Two electrons and a fixed charge of −1 in a cavity of radius 8: a lower bound from the local energy, built term by term

Electrons 1 and 2 move around a fixed centre of charge −1. Their distances from it are a and b, and from each other u, and ∇ acts on the coordinates of both. A hard wall confines them to a ≤ 8 and b ≤ 8. E is the ground-state energy. In atomic units
  H = −∇²/2 + V, with V = 1/a + 1/b + 1/u.
A large variational calculation gives E ≈ 0.793612 (computed). The task is to prove a lower bound without a basis set.

The configurations are |a − b| ≤ u ≤ a + b, with a ≤ 8 and b ≤ 8. The cosines of the triangle's angles at 1, 2 and the centre are c₁ = (a² + u² − b²)/(2au), c₂ = (b² + u² − a²)/(2bu) and c = (a² + b² − u²)/(2ab). The lowest state is unique and has no nodes, so it is a function of a, b and u that is symmetric in a and b. With Δ = ∇²,
  |∇a|² = 1, |∇b|² = 1, |∇u|² = 2, ∇a·∇b = 0, ∇a·∇u = c₁, ∇b·∇u = c₂, Δa = 2/a, Δb = 2/b, Δu = 4/u.

The local energy of φ = exp(−S) is
  W = Hφ/φ = V + ΔS/2 − |∇S|²/2.
For any state ψ of this form, integration by parts gives ⟨ψ|H − W|ψ⟩ = ∫|∇ψ − ψ∇φ/φ|²/2 ≥ 0, so E ≥ inf W (Barta's inequality). Here S must be finite inside the region. It may have cusps, but no kink across a surface, which would add a delta function to W. W is concave in the coefficients of S, so optimizing them is a convex problem with one constraint for each configuration, and only a few constraints are active. Adding a multiple of f to S changes W at the rate Δf/2 − ∇S·∇f. It can raise the best bound by at most its coefficient times the sum of these rates, weighted by the active constraints' Lagrange multipliers. Limits are for ε → 0⁺. Where W diverges, the constraint is that its leading coefficient is not negative, and the rates are those of that coefficient. The rates use the printed coefficients. Multipliers and optimized values are only computed. The multipliers add up to 1, apart from those where W diverges, and negligible ones are left out. “Proved” means that W ≥ the bound, with its denominators cleared, was verified rigorously for all configurations by Bernstein subdivision. Proved bounds are rounded down, and the gaps and their percentages come from the bounds and E as printed.

Start with S = α(a + b) + βu + γ(ln(64 − a²) + ln(64 − b²)), for which
  W = (α + 1)/a + (α + 1)/b + (2β + 1)/u − β² − 3γ/(64 − a²) − 2γa²/(64 − a²)² − 3γ/(64 − b²) − 2γb²/(64 − b²)² − (α − 2γa/(64 − a²))²/2 − (α − 2γb/(64 − b²))²/2 − βc₁(α − 2γa/(64 − a²)) − βc₂(α − 2γb/(64 − b²)).
With γ = −1, β = −0.15 and α = 0.01, E ≥ 0.675 is proved, which leaves a gap of 0.12 to the computed E.
At the optimum, the active constraints are:
  (1) a = 5.35, b = 5.35, u = 8.96 (114° apart as seen from the centre): multiplier 1
  (2) a = 8 − ε, b = 3 − ε, u = 5 (electron 1 at the wall, in line on the same side of the centre): ε²W → −γ²/2 − γ/2, multiplier 0.3
Constraint (1) lies on a = b, where
  W = −β²(4b² − u²)/(4b²) + 2(α + 1)/b + (2β + 1)/u − 6γ/(64 − b²) − 4γb²/(64 − b²)² − (α + 0.5βu/b − 2γb/(64 − b²))².

Each new term comes from a scan of simple ones, with constants sized from the variational wave function. Every candidate in turn is added, with all the coefficients roughly optimized, and one is picked by how much of the gap it closes, with a penalty for a long Δf. The other candidates shown are sampled afterwards, favouring those that gain, but leaving out any that beat it or nearly tie. Pairs of the candidates shown are tried too, though some may be skipped. A pair is kept only if it looks clearly better than those tried that include the term picked and have no tiny coefficient. The search also tries dropping a term that it added earlier, or changing any constant in it. These tries are reported only when they are adopted.

Round 1. About 120 candidates are tried for a term δf, including these:
  f = ln(200 + a² + b²), Δf = 12/(200 + a² + b²) − 4a²/(200 + a² + b²)² − 4b²/(200 + a² + b²)².
  f = (a − b)²/(30 + a + b)², Δf = 4(a − b)/(a(30 + a + b)²) − 4(a − b)/(b(30 + a + b)²) + 4/(30 + a + b)² − 4(a − b)²/(a(30 + a + b)³) − 4(a − b)²/(b(30 + a + b)³) + 12(a − b)²/(30 + a + b)⁴.
  f = au/(10 + a + u)² + bu/(10 + b + u)².
  f = ln(10 + (a − b)²), Δf = 4(a − b)/(a(10 + (a − b)²)) − 4(a − b)/(b(10 + (a − b)²)) + 4/(10 + (a − b)²) − 8(a − b)²/(10 + (a − b)²)².
  f = a² + b², Δf = 12.
With all the coefficients optimized again:
  f | rates at (1), (2) | weighted sum | best δ | bound
  ln(200 + a² + b²) | 0.0061, 0 | 0.0061 | 14 | 0.755
  (a − b)²/(30 + a + b)² | 0.0012, 0 | 0.0012 | 43 | 0.727
  au/(10 + a + u)² + bu/(10 + b + u)² | −0.0021, 0 | −0.0021 | −6.7 | 0.689
  ln(10 + (a − b)²) | 0.2, 0 | 0.2 | 0.23 | 0.708
  a² + b² | 2.0, 0 | 2 | 0.051 | 0.762
Keep a² + b², so that S = α(a + b) + βu + γ(ln(64 − a²) + ln(64 − b²)) + δ(a² + b²).
With δ = 0.05, γ = −0.98, β = −0.09 and α = −0.56, E ≥ 0.76 is proved, which leaves a gap of 0.034.
At the optimum, the active constraints are:
  (1) a = 5.35, b = 3.92, u = 9.27 (in line on opposite sides of the centre): multiplier 0.85
  (2) a = 7.16, b = 7.16, u = 7.25 (61° apart as seen from the centre): multiplier 0.15
Constraint (1) lies on a = b + ℓ, u = 2b + ℓ for some ℓ, where
  W = (α + 1)/b + 6δ + (2β + 1)/(2b + ℓ) − 3γ/(64 − b²) − 2γb²/(64 − b²)² − 3γ/((8 + b + ℓ)(8 − b − ℓ)) − 2γ(b + ℓ)²/((8 + b + ℓ)²(8 − b − ℓ)²) + (α + 1)/(b + ℓ) − (α + β + 2δ(b + ℓ) − 2γ(b + ℓ)/((8 + b + ℓ)(8 − b − ℓ)))²/2 − (α + β + 2δb − 2γb/(64 − b²))²/2.

Round 2. About 120 candidates are tried for a term ηf, including these:
  f = (a − u)/(10 + a + u) + (b − u)/(10 + b + u).
  f = u/(3 + a + b), Δf = 4/(u(3 + a + b)) − 2(c₁ + c₂)/(3 + a + b)² − 2u/(a(3 + a + b)²) − 2u/(b(3 + a + b)²) + 4u/(3 + a + b)³.
  f = ab, Δf = 2a/b + 2b/a.
  f = u/(30 + a + b), Δf = 4/(u(30 + a + b)) − 2(c₁ + c₂)/(30 + a + b)² − 2u/(a(30 + a + b)²) − 2u/(b(30 + a + b)²) + 4u/(30 + a + b)³.
  f = (a² − b²)², Δf = 8a² + 8b².
  f = (a − u)²/(10 + a + u)³ + (b − u)²/(10 + b + u)³.
  f = u²/(10 + u), Δf = 12/(10 + u) − 12u/(10 + u)² + 4u²/(10 + u)³.
With all the coefficients optimized again:
  f | rates at (1), (2) | weighted sum | best η | bound
  (a − u)/(10 + a + u) + (b − u)/(10 + b + u) | 0.010, −0.018 | 0.0058 | 2.0 | 0.770
  u/(3 + a + b) | −0.015, 0.0040 | −0.012 | −1.4 | 0.777
  ab | 1.9, −15 | −0.64 | −0.011 | 0.765
  u/(30 + a + b) | 0.00026, −0.011 | −0.0014 | −13 | 0.769
  (a² − b²)² | 100, 410 | 150 | 0.000058 | 0.767
  (a − u)²/(10 + a + u)³ + (b − u)²/(10 + b + u)³ | −0.00013, 0.00028 | −0.000069 | no gain (meaning under about 1% of what is left to gain)
  u²/(10 + u) | 0.126, −0.504 | 0.032 | 0.31 | 0.771
Some of their pairs, including the one that looked best, as ηf + ζg:
  f | g | best η, ζ | bound
  ab | u/(30 + a + b) | −0.015, −19 | 0.782
  ab | (a² − b²)² | −0.0035, 0.000053 | 0.768
  u/(3 + a + b) | (a² − b²)² | −1.3, 0.000022 | 0.780
  ab | u²/(10 + u) | −0.0054, 0.38 | 0.775
Keep ab and u/(30 + a + b), so that S = α(a + b) + βu + γ(ln(64 − a²) + ln(64 − b²)) + δ(a² + b²) + ηab + ζu/(30 + a + b).
With ζ = −20, η = −0.016, δ = 0.047, γ = −1, β = 0.33 and α = −0.508, E ≥ 0.7819 is proved, which leaves a gap of 0.012.
At the optimum, the active constraints are:
  (1) a = 6.05, b = 6.05, u = 9.14 (98° apart as seen from the centre): multiplier 0.41
  (2) a = 4, b = 4, u = 6.5 (109° apart as seen from the centre): multiplier 0.39
  (3) a = 7.03, b = 3.45, u = 10.48 (in line on opposite sides of the centre): multiplier 0.2
  (4) a = 8 − ε, b = 3 − ε, u = 5 (electron 1 at the wall, in line on the same side of the centre): ε²W → −γ²/2 − γ/2, multiplier 0.1

Round 3. About 100 candidates are tried for a term κf, including these:
  f = u²/(30 + u), Δf = 12/(30 + u) − 12u/(30 + u)² + 4u²/(30 + u)³.
  f = b²/(a + u) + a²/(b + u), Δf = 6/(a + u) − 2b²/(a(a + u)²) − 4b²/(u(a + u)²) − 4bc₂/(a + u)² + 2b²(3 + 2c₁)/(a + u)³ + 6/(b + u) − 2a²/(b(b + u)²) − 4a²/(u(b + u)²) − 4ac₁/(b + u)² + 2a²(3 + 2c₂)/(b + u)³.
  f = ln(10 + a²) + ln(10 + b²), Δf = 6/(10 + a²) − 4a²/(10 + a²)² + 6/(10 + b²) − 4b²/(10 + b²)².
  f = u²/(10 + u).
With all the coefficients optimized again:
  f | rates at (1), (2), (3), (4) | weighted sum | best κ | bound
  u²/(30 + u) | −0.0770, 0.232, −0.259, 0 | 0.0071 | 0.26 | 0.7834
  b²/(a + u) + a²/(b + u) | −0.069, 0.46, −0.47, 0 | 0.057 | 0.085 | 0.7850
  ln(10 + a²) + ln(10 + b²) | −0.146, 0.197, −0.0699, 0 | 0.0030 | 0.69 | 0.7841
  u²/(10 + u) | −0.160, 0.425, −0.460, 0 | 0.0082 | 0.34 | 0.7839
Keep b²/(a + u) + a²/(b + u), so that S = α(a + b) + βu + γ(ln(64 − a²) + ln(64 − b²)) + δ(a² + b²) + ηab + ζu/(30 + a + b) + κ(b²/(a + u) + a²/(b + u)).
With κ = 0.08, ζ = −21, η = −0.0064, δ = 0.043, γ = −1, β = 0.365 and α = −0.5636, E ≥ 0.7847 is proved, which leaves a gap of 0.0089.

So far, S = −0.5636(a + b) + 0.365u − (ln(64 − a²) + ln(64 − b²)) + 0.043(a² + b²) − 0.0064ab − 21u/(30 + a + b) + 0.08(b²/(a + u) + a²/(b + u))
gives E ≥ 0.7847. The gap is 7.5% of the first one. Optimized, all the terms give 0.7850, and leaving out one that was added earlier would give:
  without a² + b²: 0.708
  without ab: 0.7841
  without u/(30 + a + b): 0.767

The search went further. Those steps are left out, as each gained little or was not proved, but they did lead to a better bound. The best one proved is E ≥ 0.7873, which leaves a gap of 0.0063, and comes from
  S = −0.74(a + b) + 0.274u − 0.999(ln(64 − a²) + ln(64 − b²)) + 0.0503(a² + b²) − 0.0055ab − 13u/(30 + a + b) + 0.07(b²/(a + u) + a²/(b + u)) + 0.5(ln(10 + a²) + ln(10 + b²)) − 2 ln(10 + u).